Glauber dynamics of the Ising model with mixed couplings in a field on the stack of honeycomb layers

Every site of the stack of honeycomb layers (each site has 3 in-plane bonds and 2 interlayer bonds) has a spin + or −. A configuration's weight has a factor 3/5 per in-plane bond with equal spins, 5/3 per interlayer bond with equal spins and 3 per +. At rate 1 each site is redrawn given the rest. Bound the generator's least nonzero decay rate Δ, for all large periodic systems whose sides are multiples of 6 cells.

All bounds and ranges are rounded outwards (lower limits down, upper ones up). The percentage width comes from the printed bounds.

Dobrushin's bound. A one-site difference between two coupled copies heals at rate 1. It spreads to a neighbour no faster than its influence, the total variation by which it changes that neighbour's law. So Δ ≥ 1 − Σ influence. Throughout, outside neighbours are treated as independent, even if shared or adjacent, which only adds cases. A site's law, as one neighbour (the partner) changes, with one row for each value of its odds:
other neighbours | odds +:− without the partner | P(+) if the partner is +, − | influence (decimals rounded up)
in-plane bond:
in-plane ++, interlayer ++ | 3:1 | 9/14, 5/6 | 4/21
in-plane ++, interlayer +− | 27:25 | 81/206, 9/14 | 180/721
in-plane ++, interlayer −− | 243:625 | 729/3854, 81/206 | 0.2041
in-plane +−, interlayer ++ | 25:3 | 5/6, 125/134 | 20/201
in-plane −−, interlayer ++ | 625:27 | 125/134, 3125/3206 | 0.0419
interlayer bond:
in-plane +++, interlayer + | 27:25 | 9/14, 81/206 | 180/721
in-plane +++, interlayer − | 243:625 | 81/206, 729/3854 | 0.2041
in-plane ++−, interlayer + | 3:1 | 5/6, 9/14 | 4/21
in-plane +−−, interlayer + | 25:3 | 125/134, 5/6 | 20/201
in-plane −−−, interlayer + | 625:27 | 3125/3206, 125/134 | 0.0419
Here 1 − (3·180/721 + 2·180/721) is about −0.25, so it fails.

Pairs. Minus the generator is a sum H of projectors hₓ = 1 − (conditional average over site x), which commute unless adjacent, so H² ≥ H + Σ{h,h′} over bonds. Also {h,h′} ≥ −c(h + h′), with c the two sites' maximal correlation given the rest. The largest distinct values:
bond | their odds without each other | joint weights | c²
in-plane | 27:25, 27:25 | [[729,1125], [1125,625]] | 810000²/(1854·1750·1854·1750) = 32400/519841
interlayer | 27:25, 27:25 | [[729,405], [405,625]] | 291600²/(1134·1030·1134·1030) = 32400/519841
So the largest c on each bond equals the largest influence, and this gains nothing on Dobrushin.

Clusters. A semidefinite program shares the products in H² among the bonds and the connected sets of k sites, so that each set's Σb{h,h′} + Σah is ≥ 0 for every boundary. Then Δ ≥ 1 − Σa, summed over the sets that contain a site.
k | shapes | boundary cases | Δ ≥ (each a constant) | Δ ≥ (each a depends on the neighbours) | unknowns in the latter | seconds
2 | 2 | 30 | fails (≈ −0.25) | fails (≈ −0.029) | 20 | 0.02
3 | 3 | 250 | fails (≈ −0.19) | 0.00109 | 107 | 0.4
4 | 10 | 2301 | fails (≈ −0.13) | 0.0258 | 383 | 25
Without the positive products of non-neighbours, k = 4 gives 0.0145.

Upper bound. Δ ≤ ⟨H²⟩/⟨H⟩ for any test function. Take Σεₓuₓ, with u = 1, −1 on +, − and ε changing sign across in-plane bonds only. With dₓ = hₓuₓ, the ratio is 1 + 2Σ_bonds Re(ε*ε′)⟨dd′⟩/Σ_sites |ε|²⟨d²⟩. Each average lies between its extremes over all boundary conditions of a surrounding patch:
patch | ⟨d²⟩ | ⟨dd′⟩ in-plane | ⟨dd′⟩ interlayer | Δ ≤
10 sites (0.03 s) | 0.294 to 0.882 | 0.03 to 0.189 | −0.213 to −0.029 | 0.833
14 sites (0.05 s) | 0.348 to 0.853 | 0.039 to 0.181 | −0.202 to −0.04 | 0.770
20 sites (0.7 s) | 0.362 to 0.834 | 0.052 to 0.175 | −0.189 to −0.05 | 0.694
Per cell, the last is 1 + (−6·0.052 − 4·0.05)/(2·0.834). So 0.0258 ≤ Δ ≤ 0.694, a width of 96% of the upper bound.